Anticommutators of three-fermion operators for the Hubbard model on the infinite honeycomb bilayer

The number of electrons is free. h is the hopping below for each spin, plus U(n↑ − ½)(n↓ − ½) on each site of one cell. Letters name the sites of a cell, subscripts give the cell's coordinates, and H is the sum of h over all translations. Enclose the ground-state energy per cell, e₀, for
  (a) the hopping (−a₀₀†b₀₀ − b₀₀†a₁₀ − b₀₀†a₀₁ − c₀₀†d₀₀ − d₀₀†c₁₀ − d₀₀†c₀₁ − 3a₀₀†c₀₀ − 3b₀₀†d₀₀ + h.c.), with U = 8
  (b) the hopping (−2a₀₀†b₀₀ − 2b₀₀†a₁₀ − 2b₀₀†a₀₁ − 2c₀₀†d₀₀ − 2d₀₀†c₁₀ − 2d₀₀†c₀₁ − 3a₀₀†c₀₀ − 3b₀₀†d₀₀ + h.c.), with U = 8
  (c) the hopping (−a₀₀†b₀₀ − b₀₀†a₁₀ − b₀₀†a₀₁ − c₀₀†d₀₀ − d₀₀†c₁₀ − d₀₀†c₀₁ − 2a₀₀†c₀₀ − 2b₀₀†d₀₀ + h.c.), with U = 16
  (d) the hopping (−2a₀₀†b₀₀ − 2b₀₀†a₁₀ − 2b₀₀†a₀₁ − 2c₀₀†d₀₀ − 2d₀₀†c₁₀ − 2d₀₀†c₀₁ − 3a₀₀†c₀₀ − 3b₀₀†d₀₀ + h.c.), with U = 24

Bounds are rounded outwards (lower ones down, upper ones up). Percentages come from the rounded numbers as printed.

(a) For the annihilator χ of one site and spin, let ζ = 2n − 1 for the opposite spin there. Let η be (U/8)ζχ plus each neighbour's annihilator times a share of that bond's hopping. Then η†η + ηη† is the number r², the sum of the squared coefficients. With A = rχ + η and B = rχ − η, A†A + BB† = 2r(r + K), where K is the site's shares of the bonds plus half its interaction. So K ≥ −r. Take, for one translate of each site,
  at a₁₁, η = ζa₁₁ − (1/2)b₁₀ − (1/2)b₀₁ − (1/2)b₁₁ − (3/2)c₁₁, r² = 1 + 1/4 + 1/4 + 1/4 + 9/4 = 4
  at b₀₀, η = ζb₀₀ − (1/2)a₀₀ − (3/2)d₀₀ − (1/2)a₁₀ − (1/2)a₀₁, r² = 1 + 1/4 + 9/4 + 1/4 + 1/4 = 4
  at c₁₁, η = ζc₁₁ − (1/2)d₁₀ − (1/2)d₀₁ − (3/2)a₁₁ − (1/2)d₁₁, r² = 1 + 1/4 + 1/4 + 9/4 + 1/4 = 4
  at d₀₀, η = ζd₀₀ − (3/2)b₀₀ − (1/2)c₀₀ − (1/2)c₁₀ − (1/2)c₀₁, r² = 1 + 9/4 + 1/4 + 1/4 + 1/4 = 4
Each bond's two shares add up to its hopping, so H is the sum of the K over sites and spins, and e₀ ≥ −2(2 + 2 + 2 + 2) = −16.

For an upper bound, use a product of dimers, between which hopping has mean 0. A dimer with hopping t and repulsions U and U′ has the ground-state energy −√(4t² + (U + U′)²/16), and a lone electron has −U/4. Take the dimers a₀₀–c₀₀ and b₀₀–d₀₀ in every cell. Then e₀ ≤ −√(36 + 16) − √(36 + 16) = −4√13 ≤ −14.4222.

Hence −16 ≤ e₀ ≤ −14.4222, a gap of 25% of the trial energy's depth below the level of separate atoms (at −8).

(b) Take, for one translate of each site,
  at a₁₁, η = ζa₁₁ − b₁₀ − b₀₁ − b₁₁ − (3/2)c₁₁, r² = 1 + 1 + 1 + 1 + 9/4 = 25/4
  at b₀₀, η = ζb₀₀ − a₀₀ − (3/2)d₀₀ − a₁₀ − a₀₁, r² = 1 + 1 + 9/4 + 1 + 1 = 25/4
  at c₁₁, η = ζc₁₁ − d₁₀ − d₀₁ − (3/2)a₁₁ − d₁₁, r² = 1 + 1 + 1 + 9/4 + 1 = 25/4
  at d₀₀, η = ζd₀₀ − (3/2)b₀₀ − c₀₀ − c₁₀ − c₀₁, r² = 1 + 9/4 + 1 + 1 + 1 = 25/4
So e₀ ≥ −2(5/2 + 5/2 + 5/2 + 5/2) = −20.

Take the dimers a₀₀–c₀₀ and b₀₀–d₀₀ in every cell. Then e₀ ≤ −√(36 + 16) − √(36 + 16) = −4√13 ≤ −14.4222.

Hence −20 ≤ e₀ ≤ −14.4222, a gap of 87% of the trial energy's depth below the level of separate atoms (at −8).

(c) Take, for one translate of each site,
  at a₁₁, η = 2ζa₁₁ − (1/2)b₁₀ − (1/2)b₀₁ − (1/2)b₁₁ − c₁₁, r² = 4 + 1/4 + 1/4 + 1/4 + 1 = 23/4
  at b₀₀, η = 2ζb₀₀ − (1/2)a₀₀ − d₀₀ − (1/2)a₁₀ − (1/2)a₀₁, r² = 4 + 1/4 + 1 + 1/4 + 1/4 = 23/4
  at c₁₁, η = 2ζc₁₁ − (1/2)d₁₀ − (1/2)d₀₁ − a₁₁ − (1/2)d₁₁, r² = 4 + 1/4 + 1/4 + 1 + 1/4 = 23/4
  at d₀₀, η = 2ζd₀₀ − b₀₀ − (1/2)c₀₀ − (1/2)c₁₀ − (1/2)c₀₁, r² = 4 + 1 + 1/4 + 1/4 + 1/4 = 23/4
So e₀ ≥ −2(√23/2 + √23/2 + √23/2 + √23/2) = −4√23 ≥ −19.1834.

Take the dimers a₀₀–c₀₀ and b₀₀–d₀₀ in every cell. Then e₀ ≤ −√(16 + 64) − √(16 + 64) = −8√5 ≤ −17.8885.

Hence −19.1834 ≤ e₀ ≤ −17.8885, a gap of 69% of the trial energy's depth below the level of separate atoms (at −16).

(d) Take, for one translate of each site,
  at a₁₁, η = 3ζa₁₁ − b₁₀ − b₀₁ − b₁₁ − (3/2)c₁₁, r² = 9 + 1 + 1 + 1 + 9/4 = 57/4
  at b₀₀, η = 3ζb₀₀ − a₀₀ − (3/2)d₀₀ − a₁₀ − a₀₁, r² = 9 + 1 + 9/4 + 1 + 1 = 57/4
  at c₁₁, η = 3ζc₁₁ − d₁₀ − d₀₁ − (3/2)a₁₁ − d₁₁, r² = 9 + 1 + 1 + 9/4 + 1 = 57/4
  at d₀₀, η = 3ζd₀₀ − (3/2)b₀₀ − c₀₀ − c₁₀ − c₀₁, r² = 9 + 9/4 + 1 + 1 + 1 = 57/4
So e₀ ≥ −2(√57/2 + √57/2 + √57/2 + √57/2) = −4√57 ≥ −30.1994.

Take the dimers a₀₀–c₀₀ and b₀₀–d₀₀ in every cell. Then e₀ ≤ −√(36 + 144) − √(36 + 144) = −12√5 ≤ −26.8328.

Hence −30.1994 ≤ e₀ ≤ −26.8328, a gap of 119% of the trial energy's depth below the level of separate atoms (at −24).